Is the ground state in a magnetic field rotationally symmetric?

(a) A particle in the plane has H = −∇² − BL + B²r²/4 + v, with L its angular momentum, B = 1 and v = r/4 + 4/r². Let E(m) be its lowest energy with L = m. Without a field the ground state has m = 0. Prove or refute that it still has.
(b) As in (a), with v = r + 4/r².
(c) As in (a), with v = 2r + 4/r².

Bounds are rounded outwards (lower ones down, upper ones up). Differences and percentages come from the rounded numbers as printed.

(a) For ψ = rᵐe^(imθ)f(r) with m ≥ 0, f is a radial function in 2m + 2 dimensions with V = v + B²r²/4 − mB, and E(−m) = E(m) + 2mB.

For m = 5, V = r²/4 + r/4 − 5 + 4/r². Take f = φ = r⁴ e^(−3r), so that f′/φ = 4/r − 3. Averaging over the normalized φ², ⟨rⁿ⁺¹⟩/⟨rⁿ⟩ = (n + 20)/6, so ⟨1/r²⟩ = 2/19, ⟨1/r⟩ = 6/19, ⟨r⟩ = 10/3 and ⟨r²⟩ = 35/3. Then
  kinetic = ⟨9 − 24/r + 16/r²⟩ = 9 − 144/19 + 32/19 = 59/19
  potential = ⟨r²/4 + r/4 − 5 + 4/r²⟩ = 35/12 + 5/6 − 5 + 8/19 = −63/76
and E(5) ≤ 59/19 − 63/76 = 173/76 < 2.28.

For m = 0, V = r²/4 + r/4 + 4/r². For real W(r), integrating ‖ψ′ + Wψ‖² by parts gives H = A†A + U, with A = d/dr + W and U = V + div W − W², where div W = W′ + W/r (it is enough to treat ψ that vanish near r = 0). As A†A ≥ 0, E(0) ≥ inf U, and a number lies under U if the difference can be written with no negative term. With W = ar, U = (1/4 − a²)r² + r/4 + 2a + 4/r², and inf U is largest near a = 0.250. For W = r/4,
  div W = 1/2 and W² = r²/16
  U = 3r²/16 + r/4 + 1/2 + 4/r²
  r²(U − 11/4) = 3r⁴/16 + r³/4 − 9r²/4 + 4 = (r − 2)²(3r²/16 + r + 1) ≥ 0
so E(0) ≥ 11/4 = 2.75.

So the claim is false. Uncertified, the levels for m = 0 to 5 are 3.574, 2.834, 2.484, 2.330, 2.266 and 2.247. The proved E(0) − E(5) ≥ 2.75 − 2.28 = 0.47 is 35% of the numerical difference.

(b) For m = 2, V = r²/4 + r − 2 + 4/r². Take f = φ = r⁴ e^(−3r), so that f′/φ = 4/r − 3. Averaging over the normalized φ², ⟨rⁿ⁺¹⟩/⟨rⁿ⟩ = (n + 14)/6, so ⟨1/r²⟩ = 3/13, ⟨1/r⟩ = 6/13, ⟨r⟩ = 7/3 and ⟨r²⟩ = 35/6. Then
  kinetic = ⟨9 − 24/r + 16/r²⟩ = 9 − 144/13 + 48/13 = 21/13
  potential = ⟨r²/4 + r − 2 + 4/r²⟩ = 35/24 + 7/3 − 2 + 12/13 = 847/312
and E(2) ≤ 21/13 + 847/312 = 1351/312 < 4.34.

For m = 0, V = r²/4 + r + 4/r². With W = br + a/r, U = (1/4 − b²)r² + r + 2b − 2ab + (4 − a²)/r², and inf U is largest near a = −1.34 and b = 0.500. For W = r/2 − 3/(2r),
  div W = 1 and W² = r²/4 − 3/2 + 9/(4r²)
  U = r + 5/2 + 7/(4r²)
  r²(U − 19/4) = r³ − 9r²/4 + 7/4 = (r − 3/2)²(r + 3/4) + 1/16 ≥ 0
so E(0) ≥ 19/4 = 4.75.

So the claim is false. Uncertified, the levels for m = 0 to 4 are 5.155, 4.487, 4.305, 4.353 and 4.496. The proved E(0) − E(2) ≥ 4.75 − 4.34 = 0.41 is 48% of the numerical difference.

(c) For m = 1, V = r²/4 + 2r − 1 + 4/r². Take f = φ = r^(7/2) e^(−3r), so that f′/φ = 7/(2r) − 3. Averaging over the normalized φ², ⟨rⁿ⁺¹⟩/⟨rⁿ⟩ = (n + 11)/6, so ⟨1/r²⟩ = 2/5, ⟨1/r⟩ = 3/5, ⟨r⟩ = 11/6 and ⟨r²⟩ = 11/3. Then
  kinetic = ⟨9 − 21/r + 49/(4r²)⟩ = 9 − 63/5 + 49/10 = 13/10
  potential = ⟨r²/4 + 2r − 1 + 4/r²⟩ = 11/12 + 11/3 − 1 + 8/5 = 311/60
and E(1) ≤ 13/10 + 311/60 = 389/60 < 6.49.

For m = 0, V = r²/4 + 2r + 4/r². With W = kr + b + a/r, U = (1/4 − k²)r² + (2 − 2bk)r − 2ak − b² + 2k + (b − 2ab)/r + (4 − a²)/r², and inf U is largest near a = −2.00, b = 0.701 and k = 0.500. For W = r/2 + 3/4 − 2/r,
  div W = 1 + 3/(4r) and W² = r²/4 + 3r/4 − 23/16 − 3/r + 4/r²
  U = 5r/4 + 39/16 + 15/(4r)
  r(U − 27/4) = 5r²/4 − 69r/16 + 15/4 = (5/4)(r − 69/40)² + 39/1280 ≥ 0
so E(0) ≥ 27/4 = 6.75.

So the claim is false. Uncertified, the levels for m = 0 to 3 are 7.029, 6.451, 6.483 and 6.789. The proved E(0) − E(1) ≥ 6.75 − 6.49 = 0.26 is 45% of the numerical difference.